Order of two Bloch levels at Γ in a tetragonal lattice with space group P4₃2₁2

A particle in the infinite continuum has H = −∇² + V, with

V = 0.4 C₁ + 0.5 C₂
C₁ = sin(x + y) cos z + sin(x − y) sin z
C₂ = cos x cos 2z + cos y cos 2z

The coordinates are the phases bᵢ·r of the cell's reciprocal basis, so ∇² = ∂x² + ∂y² + 0.75∂z², with energies in units of ħ²b₁²/2m. Reciprocal vectors G = (h, j, l) have integer entries, and |G|² = h² + j² + 0.75l².

At Bloch vector k = (0, 0, 0), sector A is even under (x, y, z) → (−y + π, x + π, z + 3π/2), and odd under (x + π, −y + π, −z + π/2). Sector B is even under (−y, −x, −z + π), and odd under (−x + π, y + π, −z + 3π/2). Bound their lowest levels, E_A and E_B, and Δ = E_B − E_A.

Bounds are rounded outwards (lower ones down, upper ones up). Percentages and bounds on Δ come from the printed numbers.

Term by term V ≥ −(0.4×2 + 0.5×2) = −1.8, and subdividing the cell proves V ≥ v = −1.22.

Sector A has symmetrized waves of kinetic energy 1, 1.75, 2.75, …, of which twelve are needed.

function | kinetic energy t | mean square
f₁ = cos x − cos y | 1 | 1
f₂ = sin x cos z + sin x sin z − sin y cos z + sin y sin z | 1.75 | 1
f₃ = sin(x + y) sin z − sin(x − y) cos z | 2.75 | 1/2
f₄ = cos x sin 2z + cos y sin 2z | 4 | 1/2
f₅ = sin 2x cos z − sin 2x sin z − sin 2y cos z − sin 2y sin z | 4.75 | 1
f₆ = cos 2x cos y − cos x cos 2y | 5 | 1/2
f₇ = sin(2x + y) cos z + sin(2x − y) sin z − sin(x + 2y) cos z − sin(x − 2y) sin z | 5.75 | 1
f₈ = cos 2x cos 2z − cos 2y cos 2z | 7 | 1/2
f₉ = sin 2x sin y cos 2z − sin x sin 2y cos 2z | 8 | 1/4
f₁₀ = cos 2x cos y sin 2z + cos x cos 2y sin 2z | 8 | 1/4
f₁₁ = sin(x + y) sin 3z + sin(x − y) cos 3z | 8.75 | 1/2
f₁₂ = sin 2x cos 3z + sin 2x sin 3z − sin 2y cos 3z + sin 2y sin 3z | 10.75 | 1

C₁f₁ = −(1/2) f₂ + (1/2) f₇
C₂f₁ = (1/2) f₈
Vf₁ = −0.2 f₂ + 0.2 f₇ + 0.25 f₈
C₁f₂ = −(1/2) f₁ + (1/2) f₄ − (1/2) f₆ + (1/2) f₉ − (1/2) f₁₀
C₂f₂ = −(1/2) f₃ + (1/4) f₅ + (1/2) f₁₁ + (1/4) f₁₂
Vf₂ = −0.2 f₁ − 0.25 f₃ + 0.2 f₄ + 0.125 f₅ − 0.2 f₆ + 0.2 f₉ − 0.2 f₁₀ + 0.25 f₁₁ + 0.125 f₁₂

So f₁ has energy θ = 1, and squared couplings (after normalization) w₂ = 0.2² = 0.04, w₇ = 0.2² = 0.04 and w₈ = 0.25²/2 = 0.03125. Orthogonal to f₁ and f₂, H ≥ t + v ≥ 2.75 − 1.22 = 1.53. So E = 0.928 is a lower bound if the Schur complement of H − E on f₁ and f₂ is nonnegative. Each other function lowers that by at most the product of its couplings over t + v − E, which leaves [[a, b], [b, c]], with
a = 0.072 − 0.04/3.602 − 0.03125/4.852 ≥ 0.0544
c = 0.822 − 0.03125/0.602 − 0.02/1.852 − 0.015625/2.602 − 0.02/2.852 − 0.02/5.852 − 0.03125/6.602 − 0.015625/8.602 ≥ 0.7363
b = −0.2
As a > 0 and ac ≥ b², E_A ≥ 0.928. From above, f₁ + u f₂ has energy (1 − 0.4 u + 1.75 u²)/(1 + u²), and u = 0.25 gives E_A ≤ 0.950.

Sector B starts at t = 1, 1.75, 2, …, of which nine are needed.

function | t | mean square
g₁ = cos x + cos y | 1 | 1
g₂ = sin x cos z + sin x sin z + sin y cos z − sin y sin z | 1.75 | 1
g₃ = sin(x + y) cos z − sin(x − y) sin z | 2.75 | 1/2
g₄ = cos 2z | 3 | 1/2
g₅ = cos x cos y cos 2z | 5 | 1/8
g₆ = sin(2x + y) cos z + sin(2x − y) sin z + sin(x + 2y) cos z + sin(x − 2y) sin z | 5.75 | 1
g₇ = cos 2x cos 2z + cos 2y cos 2z | 7 | 1/2
g₈ = sin(x + y) cos 3z + sin(x − y) sin 3z | 8.75 | 1/2
g₉ = cos x cos 4z + cos y cos 4z | 13 | 1/2

C₁g₁ = (1/2) g₂ + (1/2) g₆
C₂g₁ = g₄ + 2 g₅ + (1/2) g₇
Vg₁ = 0.2 g₂ + 0.5 g₄ + g₅ + 0.2 g₆ + 0.25 g₇
C₁g₄ = (1/2) g₃ + (1/2) g₈
C₂g₄ = (1/2) g₁ + (1/2) g₉
Vg₄ = 0.25 g₁ + 0.2 g₃ + 0.2 g₈ + 0.25 g₉

Here θ = 1, and w₂ = 0.2² = 0.04, w₄ = 0.5²/2 = 0.125, w₅ = 1²/8 = 0.125, w₆ = 0.2² = 0.04 and w₇ = 0.25²/2 = 0.03125. Keeping g₁ and g₄, with E = 0.442 below 1.75 − 1.22:
a = 0.558 − 0.04/0.088 − 0.125/3.338 − 0.04/4.088 − 0.03125/5.338 ≥ 0.0503
c = 1.279 − 0.02/1.088 − 0.02/7.088 − 0.03125/11.338 ≥ 1.255
b = 0.25
As a > 0 and ac ≥ b², E_B ≥ 0.442. From above, g₁ + u g₄ has energy (1 + 0.5 u + 1.5 u²)/(1 + 0.5 u²), and u = −0.24 gives E_B ≤ 0.940.

So far −0.508 ≤ Δ ≤ 0.012, which leaves the order open. Now let P project on a sector's n functions of least kinetic energy, listed above or not. Ritz's upper bound ignores the rest. Schur's lower bound keeps the couplings to them, but lowers V to −1.22 among them. Aronszajn's lowers W = V + 1.22 ≥ 0 to WP(PWP)⁻¹PW, and also bounds the second level, which Temple's inequality needs.

sector | n | Ritz (upper) | Schur | Aronszajn | Temple | (upper − best lower)/splitting | time
A | 1 | 1.00 | 0.45 | 0.48 | −0.86 | 603% | 4 ms
A | 3 | 0.949 | 0.930 | 0.930 | 0.851 | 22% | 3 ms
A | 7 | 0.948 | 0.930 | 0.930 | 0.855 | 21% | 5 ms
A | 16 | 0.93447 | 0.93435 | 0.93435 | 0.93313 | 0.14% | 5 ms
A | 38 | 0.9343741 | 0.9343649 | 0.9343650 | 0.9342032 | 0.011% | 7 ms
A | 84 | 0.93436563 | 0.93436561 | 0.93436561 | 0.93436541 | 2.3×10⁻⁵% | 18 ms
B | 1 | 1.00 | 0.43 | 0.47 | no bound | 614% | 4 ms
B | 3 | 0.96 | 0.77 | 0.79 | 0.33 | 197% | 3 ms
B | 7 | 0.891 | 0.832 | 0.836 | 0.659 | 64% | 4 ms
B | 16 | 0.8496 | 0.8478 | 0.8479 | 0.8342 | 2.0% | 6 ms
B | 36 | 0.848136 | 0.848100 | 0.848100 | 0.847533 | 0.042% | 8 ms
B | 81 | 0.84810281 | 0.84810258 | 0.84810258 | 0.84809611 | 0.00027% | 17 ms

Hence −0.08626305 ≤ Δ ≤ −0.08626280, and B is lower. Among all the levels at this k (uncertified), E_A is band 7 and E_B is band 4.

First-order perturbation theory gives Δ = 0, missing the splitting. Second order gives 1 − 0.04/0.75 − 0.04/4.75 − 0.03125/6 ≈ 0.93304 for A, which is provably too low, by about 1.5% of |Δ|. For B it gives 1 − 0.04/0.75 − 0.125/2 − 0.125/4 − 0.04/4.75 − 0.03125/6 ≈ 0.83929, which is provably too low, by about 10% of |Δ|.

Against E_A ≈ 0.93437, at n = 7 the Ritz value, 0.94799, is 0.01362 too high and the Schur bound, 0.93043, is 0.00394 too low. The omitted part of the state has mean kinetic energy 6.3 and mean potential −0.1 (uncertified), where the bound assumes −1.22. Giving every omitted function the least of their kinetic energies, 5.75, makes the Schur bound 0.92757, which multiplies its error by 1.7. Using the floor −1.8 instead makes the Schur bound 0.92749, which multiplies its error by 1.7.